Diffusion coefficient of a lattice gas whose particles have two internal states

Each site of an infinite chain is empty (0) or holds one particle, in state X or Y. Strings of adjacent sites change at these rates:
X0 ⇌ 0X: 2 both ways
XY ⇌ YX: 1 both ways
X ⇌ Y: 1 forward, 1/2 back
XX ⇌ YY: 1 forward, 1/4 back
In equilibrium the sites are independent, and 0, X, Y have probabilities 2/5, 1/5, 2/5. Particles are conserved, so there is no gap: if nothing else is conserved, hydrodynamics predicts that a wave of small wave number k relaxes at the rate Dk². Bound the Green–Kubo coefficient D.

Bounds are rounded outwards (lower ones down, upper ones up). Percentages come from the printed bounds, and the one after “at least” is rounded down.

The density is 3/5, and the particle number's variance per site is χ = 6/25. By the Varadhan–Spohn formula, Dχ is the infimum of ΣPc(d + δG)². The sum is over the forward moves, of probability P, rate c and particle displacement d, and δG is the change in any weighted count G of local patterns. G = 0 gives Dχ ≤ (2/25)(2) = 4/25, so D ≤ 2/3.

Upper bounds. Let N count a pattern, with * for any site. Scaling one count optimally removes b²/A, where b = ΣPc·d·δG and A = ΣPc·δG². For G = N(XY) − N(YX), the flux Pc splits by (d, δG), apart from (0, 0), as (0, −2): 8/625, (0, −1): 12/125, (0, 1): 36/625, (1, 0): 36/625, (1, 1): 48/625, (1, 2): 16/625. The distinct gains from a pattern of up to 3 sites that contains no 0, alone or less its mirror image:
G | b | A | D ≤
N(XY) | 8/125 | 134/625 | 0.5871
N(XXY) | 8/625 | 0.08154 | 0.6583
N(XYY) | 16/625 | 0.1082 | 0.6415
N(XY) − N(YX) | 16/125 | 48/125 | 0.4889
N(XXY) − N(YXX) | 16/625 | 304/3125 | 0.6386
N(XYY) − N(YYX) | 32/625 | 548/3125 | 0.6044
Together, N(XY) − N(YX) and N(X*Y) − N(Y*X) have A = [[240,−60], [−60,228]]/625 and b = (16/125, 0). The weights −A⁻¹b = (−76/213, −20/213) remove b·A⁻¹b, and give D ≤ 0.4764.

Lower bounds. Take other reversible rates a, of either sign, on the same moves, such that forward minus backward rates in a window equal h(window less its last site) − h(window less its first). Then ΣPa·δG = 0 for every G, and Cauchy–Schwarz gives Dχ ≥ (ΣPad)²/Σ(Pa²/c).
With each rule padded to 2 sites (an odd extra site goes on the right), take a = 6 for X0→0X, 5 for XY→YX, 2 for XX→YX, 1 for XY→YY, −2 for XX→YY, and otherwise 0. Then h = 6[X], where brackets test a pattern. So Dχ ≥ (12/25)²/(96/25), and D ≥ 1/4.
With each rule padded to 3 sites (an odd extra site goes on the right), take a = 17 for X00→0X0, 17 for X0X→0XX, 17 for X0Y→0XY, 7 for XY0→YX0, 4 for XYX→YXX, 4 for XYY→YXY, 8 for 0XX→0YX, 8 for 0XY→0YY, −4 for XX0→XY0, −2 for XXX→XYX, −2 for XXY→XYY, −6 for YX0→YY0, −1 for YXX→YYX, −1 for YXY→YYY, −4 for XX0→YY0, 2 for XXX→YYX, 2 for XXY→YYY, and otherwise 0. Then h = 17[X*] − 8[XX] − 8[XY] + 4[YX] + 4[YY]. So Dχ ≥ (34/25)²/(2359/125), and D ≥ 0.4083.

Optimizing over all patterns, or all such rates, within a window:
sites | independent choices of a | D ≥ | D ≤ | seconds
2 | 2 | 0.2500 | 0.4889 | <0.01
3 | 6 | 0.4087 | 0.4749 | 0.01
4 | 19 | 0.4468 | 0.4734 | 0.08
5 | 55 | 0.4673 | 0.4732 | 1
6 | 168 | 0.4704 | – | 1

So 0.4704 ≤ D ≤ 0.4732, a width of 0.59% of the upper bound. The uncorrelated estimate G = 0 is too high by at least 40%. With the same rates at other densities (a on 5 sites, G on 4):
density | bound from G = 0 | D ≥ | D ≤
1/7 | 0.6667 | 0.6113 | 0.6145
1/3 | 0.6667 | 0.5460 | 0.5514
9/11 | 0.6667 | 0.4118 | 0.4169
27/29 | 0.6667 | 0.3855 | 0.3897